The bottom of a frustrated band on an infinite decorated chain of four sites per cell

The operator cᵢ† puts a particle on site i. H is the sum of h over all shifts of the site numbers by multiples of 4. Enclose the lowest one-particle energy E₀ for
  (a) h = (2c₁†c₂ − 2c₁†c₄ − 2c₁†c₅ − 2c₁†c₆ + 2c₂†c₃ + 2c₂†c₄ + 2c₂†c₆ + c₃†c₆ + h.c.) + 2c₁†c₁ + 2c₂†c₂ + 2c₄†c₄
  (b) h = (−c₁†c₂ − 2c₁†c₄ − c₁†c₅ − 2c₁†c₆ − c₂†c₃ − 2c₂†c₄ + c₂†c₆ + c₃†c₆ + h.c.) − c₁†c₁ + 2c₃†c₃ + 2c₄†c₄
  (c) h = (−2c₁†c₂ − 2c₁†c₄ + c₁†c₅ − 2c₁†c₆ − 2c₂†c₃ − 2c₂†c₄ − c₂†c₆ + c₃†c₆ + h.c.) + 2c₁†c₁ + 2c₃†c₃ − c₄†c₄
  (d) h = (−c₁†c₂ − 2c₁†c₄ − 2c₁†c₅ − 2c₁†c₆ + c₂†c₃ − c₂†c₄ + c₂†c₆ − c₃†c₆ + h.c.) + c₂†c₂

Bounds are rounded outwards (lower ones down, upper ones up). Percentages come from the rounded numbers as printed.

(a) For amplitudes that gain a phase z = exp(ik) per cell, H becomes
  [2 − 2z − 2z⁻¹, 2 − 2z, 0, −2]
  [2 − 2z⁻¹, 2 + 2z + 2z⁻¹, 2 + z⁻¹, 2]
  [0, 2 + z, 0, 0]
  [−2, 2, 0, 2]
Making every hopping negative can only lower E₀, as replacing ψ by |ψ| shows. The least ratio Hψ/ψ of any positive ψ is then a lower bound (Barta). With all hoppings negative and z = 1, (6, 7, 3, 3) goes to (−46, −53, −21, −20), so E₀ ≥ −23/3 ≥ −7.67.

With the true signs, and x = cos k in [−1, 1], the leading minors of H + 4.9 are
  −4x + 6.9 ≥ 2.9, least at x = 1
  −16x² + 8x + 39.61 ≥ 15.61, least at x = −1
  −62.4x² + 31.6x + 159.589 ≥ 65.589, least at x = −1
  −430.56x² + 312.44x + 772.2841 ≥ 29.2841, least at x = −1
The last is never negative and the others are positive, so by Sylvester's criterion E₀ ≥ −4.9. But det(H + 4.8) = −413.44x² + 304.96x + 699.0336 is −19.3664 at x = −1, so a level lies below −4.8.

Hence −4.9 ≤ E₀ ≤ −4.8, a gap of 1.6% of the upper bound's depth below the spectrum's mean (at 3/2). Numerically (uncertified) E₀ ≈ −4.8408, so the lower bound has 59% of the slack.

(b) Now H(z) is
  [−1 − z − z⁻¹, −1 − 2z, 0, −2]
  [−1 − 2z⁻¹, z + z⁻¹, −1 + z⁻¹, −2]
  [0, −1 + z, 2, 0]
  [−2, −2, 0, 2]
With all hoppings negative and z = 1, (9, 8, 2, 4) goes to (−59, −55, −12, −26), so E₀ ≥ −55/8 ≥ −6.88.

With the true signs, the leading minors of H + 5.4 are
  −2x + 4.4 ≥ 2.4, least at x = 1
  −4x² − 6x + 18.76 ≥ 8.76, least at x = 1
  −33.6x² − 31.6x + 130.024 ≥ 64.824, least at x = 1
  −248.64x² − 360.24x + 620.8976 ≥ 12.0176, least at x = 1
So E₀ ≥ −5.4. But det(H + 5.3) = −242.36x² − 352.56x + 554.5291 is −40.3909 at x = 1, so a level lies below −5.3.

Hence −5.4 ≤ E₀ ≤ −5.3, a gap of 1.7% of the upper bound's depth below the spectrum's mean (at 3/4). Numerically E₀ ≈ −5.3777, so the upper bound has 78% of the slack.

(c) Now H(z) is
  [2 + z + z⁻¹, −2 − 2z, 0, −2]
  [−2 − 2z⁻¹, −z − z⁻¹, −2 + z⁻¹, −2]
  [0, −2 + z, 2, 0]
  [−2, −2, 0, −1]
With all hoppings negative and z = 1, (5, 7, 3, 4) goes to (−36, −51, −15, −28), so E₀ ≥ −51/7 ≥ −7.29.

With the true signs, the leading minors of H + 5.7 are
  2x + 7.7 ≥ 5.7, least at x = −1
  −4x² − 12x + 35.89 ≥ 19.89, least at x = 1
  −22.8x² − 71.6x + 237.853 ≥ 143.453, least at x = 1
  −107.16x² − 475.72x + 601.9891 ≥ 19.1091, least at x = 1
So E₀ ≥ −5.7. But det(H + 5.6) = −103.04x² − 463.28x + 530.5376 is −35.7824 at x = 1, so a level lies below −5.6.

Hence −5.7 ≤ E₀ ≤ −5.6, a gap of 1.6% of the upper bound's depth below the spectrum's mean (at 3/4). Numerically E₀ ≈ −5.6660, so the upper bound has 66% of the slack.

(d) Now H(z) is
  [−2z − 2z⁻¹, −1 − 2z, 0, −2]
  [−1 − 2z⁻¹, 1 + z + z⁻¹, 1 − z⁻¹, −1]
  [0, 1 − z, 0, 0]
  [−2, −1, 0, 0]
With all hoppings negative and z = 1, (9, 6, 2, 4) goes to (−62, −41, −12, −24), so E₀ ≥ −62/9 ≥ −6.89.

With the true signs, the leading minors of H + 6 are
  −4x + 6 ≥ 2, least at x = 1
  −8x² − 20x + 37 ≥ 9, least at x = 1
  −56x² − 100x + 210 ≥ 54, least at x = 1
  −336x² − 680x + 1040 ≥ 24, least at x = 1
So E₀ ≥ −6. But det(H + 5.9) = −325.68x² − 651.218x + 960.1951 is −16.7029 at x = 1, so a level lies below −5.9.

Hence −6 ≤ E₀ ≤ −5.9, a gap of 1.6% of the upper bound's depth below the spectrum's mean (at 1/4). Numerically E₀ ≈ −5.9420, so the lower bound has 58% of the slack.